Building the Kantorovich potential of five electrons on 8 sites of a diamond lattice

A finite lattice model has five electrons, at most two per site. With coordinates in units of 1/√3, the sites are A (0,2,0), B (4,2,0), C (2,4,0), D (1,1,1), E (3,3,1), F (4,0,2), G (2,2,2), H (3,1,3). The softened Coulomb pair energy 180/(r + 2) is rounded to w = 60, 50, 46, 42, 40, 37 at squared distances r² = 1, 8/3, 11/3, 16/3, 19/3, 8. A pair on one site has w = 90. The mean occupations are ρ = A 0.2, B 0.2, C 1.5, D 0.3, E 0.4, F 0.5, G 0.5, H 1.4. A plan is a mixture of configurations (lists of occupied sites) with these means, and V is the least mean repulsion of any plan. No quantum state with these occupations has less.

The pair energies are
   A  B  C  D  E  F  G  H
A 90 42 50 60 46 37 50 40
B    90 50 46 60 50 50 46
C       90 46 60 37 50 40
D          90 50 46 60 50
E             90 46 60 50
F                90 50 60
G                   90 60
H                      90

Given any potential u on the sites, call a configuration's repulsion minus its sum of u its net energy. If c is the lowest of the 504 net energies, averaging gives V ≥ c + Σ u_i ρ_i. Start from the Hartree potential Σ_j w_ij ρ_j, rounded: u = A 237, B 254, C 292, D 260, E 285, F 259, G 291, H 298. The lowest is CCFGH, with c = 514 − 292 − 292 − 259 − 291 − 298 = −918, so V ≥ −918 + 1420.4 = 502.4.

If every lowest configuration has at most k electrons in a set S, but ρ(S) > k, raising u on S by δ gains δ(ρ(S) − k), until a fuller configuration ties. Each step scans many sets for an S with a large gain. It lists the configurations that are lowest, then one that ties with them soonest and its present net energy.
1. S = ABD has ρ = 0.7 but gets none from CCFGH. CCDFH has 1 there, at 492 − 292 − 292 − 260 − 259 − 298 = −909, so δ = 9. Now u = (246, 263, 292, 269, 285, 259, 291, 298), c = −918, V ≥ 508.7.
2. S = ABEGH has ρ = 2.7 but gets at most 2 from CCDFH, CCFGH, CDEFH. BCDHH has 3 there, at 504 − 263 − 292 − 269 − 298 − 298 = −916, so δ = 2. Now u = (248, 265, 292, 269, 287, 259, 293, 300), c = −922, V ≥ 510.1.
3. S = BCE has ρ = 2.1 but gets 2 from BCDHH, CCFGH, CDEFH, CDEHH. BCCHH has 3 there, at 532 − 265 − 292 − 292 − 300 − 300 = −917, so δ = 5. Now u = (248, 270, 297, 269, 292, 259, 293, 300), c = −932, V ≥ 510.6.
4. S = ABEG has ρ = 1.3 but gets 1 from BCCHH, BCDHH, CCFGH, CDEFH, CDEHH. ABCGH has 3 there, at 478 − 248 − 270 − 297 − 293 − 300 = −930, so δ = 2/2 = 1. Now u = (249, 271, 297, 269, 293, 259, 294, 300), c = −933, V ≥ 510.9.

The lowest configurations can now be mixed into ρ, and such a plan attains the bound:
probability | configuration | repulsion | sum of u
0.4 | CCFGH | 90 + 37 + 50 + 40 + 37 + 50 + 40 + 50 + 60 + 60 = 514 | 1447
0.2 | ACEHH | 50 + 46 + 40 + 40 + 60 + 40 + 40 + 50 + 50 + 90 = 506 | 1439
0.1 | BCCGH | 50 + 50 + 50 + 46 + 90 + 50 + 40 + 50 + 40 + 60 = 526 | 1459
0.1 | BCDHH | 50 + 46 + 46 + 46 + 46 + 40 + 40 + 50 + 50 + 90 = 504 | 1437
0.1 | CDEFH | 46 + 60 + 37 + 40 + 50 + 46 + 50 + 46 + 50 + 60 = 485 | 1418
0.1 | CDEHH | 46 + 60 + 40 + 40 + 50 + 50 + 50 + 50 + 50 + 90 = 526 | 1459
Hence V = 0.4·514 + 0.2·506 + 0.1·526 + 0.1·504 + 0.1·485 + 0.1·526 = 510.9, which is 199.75 below the mean field, ½Σ_ij w_ij ρ_i ρ_j = 710.65. Relative to that 199.75, the gap was 4.3% initially, 1.1% after step 1, 0.40% after step 2 and 0.15% after step 3.

An error in the potential leaves the bound valid, at this price:
change | a lowest configuration | change in c | change in Σ u_i ρ_i | loss
u_C + 5 | BCCGH | −10 | 7.5 | 2.5
u_C − 5 | ABCGH | 5 | −7.5 | 2.5
u_F + 5 | CCFGH | −5 | 2.5 | 2.5
u_F − 5 | ABCGH | 0 | −2.5 | 2.5
u_E + 5 | ACEHH | −5 | 2 | 3
u_E − 5 | ABCGH | 0 | −2 | 2
u_A + 5 | ABCGH | −5 | 1 | 4
u_A − 5 | BCCGH | 0 | −1 | 1